Entropy of the hard-core lattice gas on a two-dimensional net with coordination 5, 6 and 7

The infinite net has sites A, B and C in each cell (x,y). The bonds are A–A(0,1), A–B, A–B(0,−1), A–B(0,1), A–C, A–C(0,−1), B–C(1,−1), B–C(1,1), C–C(0,1) and their translates, where a bare letter means cell 0. Each site holds n = 0 or 1 particles. The Boltzmann weight has a factor (1 − nᵢnⱼ) for each bond. Z sums these weights on a box of N sites with free boundaries. Bound p = lim (ln Z)/N, the entropy per site.

Bounds are rounded outwards (lower ones down, upper ones up). Gaps and percentages come from the printed numbers.

Give the states 0, 1 independent probabilities (1, 0) on A and C; (1/2, 1/2) on B, which breaks no exclusion. No state has an entropy above p, so p ≥ 0.2310.

Order the sites by y, then x, then letter, and write the weight as a product of one factor W per site, which depends on that site and on a few earlier ones, its shield. Summing over the last site turns its W into a number R(shield), and so on backwards, so each site multiplies Z by between min R and max R. Moving a positive factor from some sites in one W to their translates in another leaves p unchanged, and can make R more even. Each site is numbered 0, and its shield 1, 2, … is the first k of its list.
A: C(0,−1), B(0,−1), A(0,−1), C(1,−1), B(−1,−1), B(−1,0), A(−1,0), A(1,−1), C(−1,0), B(1,−1), C(2,−1), B(−2,0)
B: A, C(1,−1), A(0,−1), B(−1,0), B(0,−1), B(−1,−1), C(0,−1), A(1,−1), B(1,−1), C(2,−1), A(−1,0), C(−1,0)
C: A, C(0,−1), B(−1,−1), B(−1,0), B, A(−1,0), C(−1,0), B(−2,0), C(1,−1), B(0,−1), A(1,−1), A(−2,0)
States that break an exclusion within the shield cannot occur, and are left out.

With nothing moved, only the sites that interact with site 0 matter.
A: With the exclusion already obeyed on 1–3 and 2–3, W = (1 − n₀n₁)(1 − n₀n₂)(1 − n₀n₃), so R(000) = 2, and otherwise R = 1.
B: With the exclusion already obeyed on 1–3, W = (1 − n₀n₁)(1 − n₀n₂)(1 − n₀n₃), so R(000) = 2, and otherwise R = 1.
C: With the exclusion already obeyed on 1–2, W = (1 − n₀n₁)(1 − n₀n₂)(1 − n₀n₃), so R(000) = 2, and otherwise R = 1.
Hence 1 × 1 × 1 ≤ e^(3p) ≤ 2 × 2 × 2, and 0.000 ≤ p ≤ 0.694.

At k = 3, move factors from 3 of A to 0 of A; 1 of B to 0 of A; 3 of B to 0 of A; 2 of B to 0 of C; 1 of C to 0 of A and 2 of C to 0 of C.
A: With the exclusion already obeyed on 1–3 and 2–3, W = (1 − n₀n₁)(1 − n₀n₂)(1 − n₀n₃) · (4/5)^(n₀ − n₃) · (5/7)^(2n₀) · (2/3)^n₀, so R(000) = 1 + 40/147 = 187/147, R(001) = 5/4, R(010) = R(100) = R(110) = 1.
B: With the exclusion already obeyed on 1–3, W = (1 − n₀n₁)(1 − n₀n₂)(1 − n₀n₃) · (7/5)^(n₁ + n₂ + n₃), so R(000) = 2, R(001) = R(010) = R(100) = 7/5, R(011) = R(110) = 49/25.
C: With the exclusion already obeyed on 1–2, W = (1 − n₀n₁)(1 − n₀n₂)(1 − n₀n₃) · (5/7)^n₀ · (3/2)^(−n₀ + n₁ + n₂), so R(000) = 1 + 10/21 = 31/21, R(001) = 1, and otherwise R = 3/2.
Hence 1 × 7/5 × 1 ≤ e^(3p) ≤ 187/147 × 2 × 3/2, and 0.112 ≤ p ≤ 0.447.

At k = 6, move factors from 1 of B to 0 of A; 3 of B to 0 of A; 2 of B to 0 of C; 1 of C to 0 of A; 2 of C to 0 of C; 1,2 of B to 0,4 of A and 2,3 of B to 0,6 of C.
A: With the exclusion already obeyed on 1–3, 2–3 and 1–6, W = (1 − n₀n₁)(1 − n₀n₂)(1 − n₀n₃) · (1/2)^(2n₀ − n₀n₄) · (2/3)^n₀, so R(000000) = R(000001) = R(000010) = R(000011) = 1 + 1/6 = 7/6, R(000100) = R(000101) = R(000110) = R(000111) = 1 + 1/3 = 4/3, and otherwise R = 1.
B: With the exclusion already obeyed on 1–3, 1–5 and 3–5, W = (1 − n₀n₁)(1 − n₀n₂)(1 − n₀n₃) · 2^(n₁ − n₁n₂ + n₂ − n₂n₃ + n₃), and R = 2 always.
C: With the exclusion already obeyed on 1–2, 2–4, 1–5, 3–6 and 4–6, W = (1 − n₀n₁)(1 − n₀n₂)(1 − n₀n₃) · (1/2)^(n₀ − n₀n₆) · (3/2)^(−n₀ + n₁ + n₂), so R(000000) = R(000010) = R(000100) = R(000110) = 1 + 1/3 = 4/3, R(000001) = R(000011) = 1 + 2/3 = 5/3, R(001000) = R(001010) = R(001100) = R(001110) = 1, and otherwise R = 3/2.
Hence 1 × 2 × 1 ≤ e^(3p) ≤ 4/3 × 2 × 5/3, and 0.231 ≤ p ≤ 0.498.

Next, arbitrary moved factors are optimized for each side separately, the lower one by a local search. The upper bound is then the Markov entropy decomposition, which replaces the entropy per site by that of a site given its shield. Gaps are relative to Δ ≈ 0.348, the midpoint of the best bounds.
k | shield states | p ≥ | p ≤ | gap/Δ | time
3 | 17 | 0.330 | 0.412 | 24% | 0.2 s
4 | 32 | 0.330 | 0.388 | 17% | 0.1 s
5 | 52 | 0.334 | 0.364 | 8.6% | 0.2 s
6 | 85 | 0.341 | 0.353 | 3.4% | 0.3 s
8 | 197 | 0.3464 | 0.3500 | 1.0% | 0.3 s
10 | 589 | 0.3471 | 0.3486 | 0.43% | 1 s
12 | 1,701 | 0.34780 | 0.34820 | 0.11% | 8 s

Adding B(−1,0) for A, B(−1,−1) for B and A(−1,0) for C at k = 6 divides the gap by 2.5, while adding C(1,−1) for A, B(−1,0) for B and B(−1,0) for C at k = 4 removes 29% of it. The Bethe approximation, 0.3560, lies 2.2% of Δ above the best upper bound. At k = 10, the upper bound is 0.694 with nothing moved, 0.4114 with one-site factors, 0.3518 with pairs, 0.3487 with triples and 0.3486 with four-site factors, as with all factors.

The local distribution that attains the k = 12 upper bound has, uncertified, ⟨nᵢ⟩ = 0.180, against 0.167 in the product state. With an added weight w^(nᵢ) for each site, w = 20/21 gives p ≤ 0.33950 and w = 21/20 gives p ≤ 0.35704. As p is convex in ln w, with slope ⟨nᵢ⟩, chords to p ≥ 0.34780 prove 0.170 ≤ ⟨nᵢ⟩ ≤ 0.190, averaged over sites.